Ground-state phase diagram of the 3-state Potts model on the Cairo pentagonal lattice

The infinite Cairo pentagonal lattice has sites (0,0), (4,4) of type A and (1,−3), (−3,−1), (3,1), (−1,3) of type B, repeated with periods (8,0) and (0,8), with metric R² = x² + y². Each site has one of 3 colours s, and H = Σ J δ(sᵢ, sⱼ), counting each pair once, with couplings labelled by symmetry class.

class | R² | example | pairs per site
1 | 8 | (5,−1) to (3,1), B–B | 1/3
2 | 10 | (0,0) to (3,1), A–B | 4/3
4 | 26 | (0,0) to (1,5), A–B | 4/3

Bound the ground-state energy per site, E₀, for all real J₁, J₂ and J₄.

With spatial averages P = ⟨δ(sᵢ, sⱼ)⟩, the energy per site is E = (1/3)J₁P₁ + (4/3)J₂P₂ + (4/3)J₄P₄. An inequality that holds in every state of a small cluster can be averaged over all the cluster's symmetry images. That makes it a linear constraint on these moments in any configuration, periodic or not. Below, a, b, c, … are the values on a cluster's sites, in order, and brackets give the classes of their pairs.

On the triangle a (5,−1), b (0,0), c (3,1) [ac in class 1; bc in 2; ab in 4], weights 1, 1, −1 give ⟨Σ N²⟩ = 3 − 2P₁ − 2P₂ + 2P₄ ≥ 1, or L₁ = 1 − P₁ − P₂ + P₄ ≥ 0. Here N is the total weight of the sites of one colour, and 3 integers with a given sum have the least Σ N² when as equal as possible.
On the sites of L₁, weights −1, 1, 1 give ⟨Σ N²⟩ = 3 − 2P₁ + 2P₂ − 2P₄ ≥ 1, or L₂ = 1 − P₁ + P₂ − P₄ ≥ 0.
On the sites of L₁, weights 1, −1, 1 give ⟨Σ N²⟩ = 3 + 2P₁ − 2P₂ − 2P₄ ≥ 1, or L₃ = 1 + P₁ − P₂ − P₄ ≥ 0.
On the 4-site cluster a (4,4), b (3,1), c (0,0), d (−1,3) [ab, bc, cd in 2; da in 4], one of a = b, b = c, c = d, d ≠ a must fail. Their failure rates obey 3(1 − P₂) + (P₄) ≥ 1, or L₄ = 2 − 3P₂ + P₄ ≥ 0.
On a (0,0), b (5,−1), c (4,4), d (−1,3) [da in 2; ab, bc, cd in 4], one of a = b, b = c, c = d, d ≠ a must fail. Their failure rates obey 3(1 − P₄) + (P₂) ≥ 1, or L₅ = 2 + P₂ − 3P₄ ≥ 0.
On (4,−4), (0,0), (3,1) [bc in 2; ac in 4; ab in a further class 5, with R² = 32], weights 1, −1, 1 give ⟨Σ N²⟩ = 3 − 2P₂ + 2P₄ − 2P₅ ≥ 1, or 1 − P₂ + P₄ − P₅ ≥ 0. On a (5,−1), b (0,0), c (3,1), d (4,4) [ac in 1; bc, cd in 2; ab, ad in 4; bd in 5], weights 1, 1, −1, 1 give ⟨Σ N²⟩ = 4 − 2P₁ − 4P₂ + 4P₄ + 2P₅ ≥ 1+1, or 1 − P₁ − 2P₂ + 2P₄ + P₅ ≥ 0. Adding these two cancels P₅ and leaves L₆ = 2 − P₁ − 3P₂ + 3P₄ ≥ 0.
On (4,−4), (0,0), (3,1) [bc in 2; ac in 4; ab in 5], weights −1, 1, 1 give ⟨Σ N²⟩ = 3 + 2P₂ − 2P₄ − 2P₅ ≥ 1, or 1 + P₂ − P₄ − P₅ ≥ 0. On a (5,−1), b (0,0), c (3,1), d (4,4) [ac in 1; bc, cd in 2; ab, ad in 4; bd in 5], weights −1, 1, 1, 1 give ⟨Σ N²⟩ = 4 − 2P₁ + 4P₂ − 4P₄ + 2P₅ ≥ 1+1, or 1 − P₁ + 2P₂ − 2P₄ + P₅ ≥ 0. Adding these two cancels P₅ and leaves L₇ = 2 − P₁ + 3P₂ − 3P₄ ≥ 0.

These, with the obvious P₁ ≥ 0, P₂ ≥ 0 and P₄ ≥ 0, enclose a polytope with 11 vertices. As E is linear, its least value at a vertex bounds E₀ from below.

vertex | k with Lₖ = 0 | P₁ | P₂ | P₄ | E
I | 1, 2, 3, 4, 5 | 1 | 1 | 1 | (J₁ + 4J₂ + 4J₄)/3
II | 1, 2 | 1 | 0 | 0 | J₁/3
III | – | 0 | 0 | 0 | 0
IV | 1, 4, 6 | 1/2 | 3/4 | 1/4 | (J₁ + 6J₂ + 2J₄)/6
V | 1, 6 | 1/2 | 1/2 | 0 | (J₁ + 4J₂)/6
VI | 2, 5, 7 | 1/2 | 1/4 | 3/4 | (J₁ + 2J₂ + 6J₄)/6
VII | 2, 7 | 1/2 | 0 | 1/2 | (J₁ + 4J₄)/6
VIII | 3, 4 | 0 | 3/4 | 1/4 | (3J₂ + J₄)/3
IX | 3, 5 | 0 | 1/4 | 3/4 | (J₂ + 3J₄)/3
X | 4, 6 | 0 | 2/3 | 0 | 8J₂/9
XI | 5, 7 | 0 | 0 | 2/3 | 8J₄/9

Periodic structures realize these:
I: colour 1 everywhere.
II: colour 1 where x ≡ 0 mod 8; colour 2 for 4; otherwise colour 3 (6-site cell).
III: colour 1 where x ≡ 0 mod 4; colour 2 for 1; otherwise colour 3 (6-site cell).
IV: colour 1 where x − y ≡ 0, 2, 4, 14 mod 16; otherwise colour 2 (12-site cell).
V: colour 1 where x − y ≡ 0, 2, 14 mod 16; colour 2 for 6, 8, 10; otherwise colour 3 (12-site cell).
VI: colour 1 where x + y ≡ 0, 6, 10 mod 16; otherwise colour 2 (12-site cell).
VII: colour 1 where x + y ≡ 4, 12 mod 16; colour 2 for 0, 6, 10; otherwise colour 3 (12-site cell).
VIII: colour 1 where 3x + y ≡ 0, 6, 10 mod 16; otherwise colour 2 (12-site cell).
IX: colour 1 at (−3,−1), (5,−1), (0,0), (7,3), (−4,4), (1,5); otherwise colour 2, with periods (8,8), (8,−8) (12-site cell).
X: colour 1 at (−8,−8), (−9,−5), (12,−4), (1,−3), (9,−3), (−3,−1), (13,−1), (0,0), (3,1), (4,4), (5,7), (8,8), (−5,9), (11,9), (−1,11), (7,11), (−4,12), (−7,13); colour 2 at (5,−9), (8,−8), (−5,−7), (11,−7), (−1,−5), (7,−5), (−4,−4), (−7,−3), (−8,0), (−9,3), (12,4), (1,5), (9,5), (−3,7), (13,7), (0,8), (3,9), (4,12); otherwise colour 3, with periods (24,0), (0,24) (54-site cell).
XI: colour 1 at (−3,−9), (8,−8), (3,−7), (−9,−5), (−4,−4), (9,−3), (5,−1), (0,0), (−5,1), (−9,3), (4,4), (9,5), (−3,7), (−8,8), (3,9), (7,11), (12,12), (−7,13); colour 2 at (5,−9), (−8,−8), (11,−7), (−1,−5), (4,−4), (−7,−3), (13,−1), (8,0), (3,1), (−1,3), (12,4), (−7,5), (5,7), (0,8), (11,9), (−9,11), (−4,12), (1,13); otherwise colour 3, with periods (24,0), (0,24) (54-site cell).

As all 11 are realized, the bound is always exact. A realized vertex is a ground state wherever no adjacent vertex (in brackets) is lower, for example:
V: J₁ ≥ 4J₂ (II), J₂ + J₄ ≥ 0 (IV), 4J₂ ≥ 3J₁ (X).
VI: J₁ + 6J₂ + 2J₄ ≥ 0 (I), J₂ + J₄ ≤ 0 (VII), 3J₁ + 6J₂ + 2J₄ ≤ 0 (XI).
VII: J₁ ≥ 4J₄ (II), J₂ + J₄ ≥ 0 (VI), 4J₄ ≥ 3J₁ (XI).
VIII: J₁ + J₂ + 3J₄ ≥ 0 (I), J₄ ≥ J₂ (IX), J₂ + 3J₄ ≤ 0 (X).
IX: J₁ + 3J₂ + J₄ ≥ 0 (I), J₂ ≥ J₄ (VIII), 3J₂ + J₄ ≤ 0 (XI).
X: J₂ ≤ 0 (III), 3J₁ + 2J₂ + 6J₄ ≥ 0 (IV), 3J₁ ≥ 4J₂ (V), J₂ + 3J₄ ≥ 0 (VIII).
XI: J₄ ≤ 0 (III), 3J₁ + 6J₂ + 2J₄ ≥ 0 (VI), 3J₁ ≥ 4J₄ (VII), 3J₂ + J₄ ≥ 0 (IX).

The last table starts from the box in which each moment has its own range, and admits the Lₖ by cluster size. It counts the region's vertices and those that a structure realizes. The searches whose results were kept took 0.2 s.

inequalities | vertices | realized | relative volume
none | 8 | 3 | 2.32
up to 3 sites | 5 | 3 | 1.16
up to 4 sites | 11 | 11 | 1.00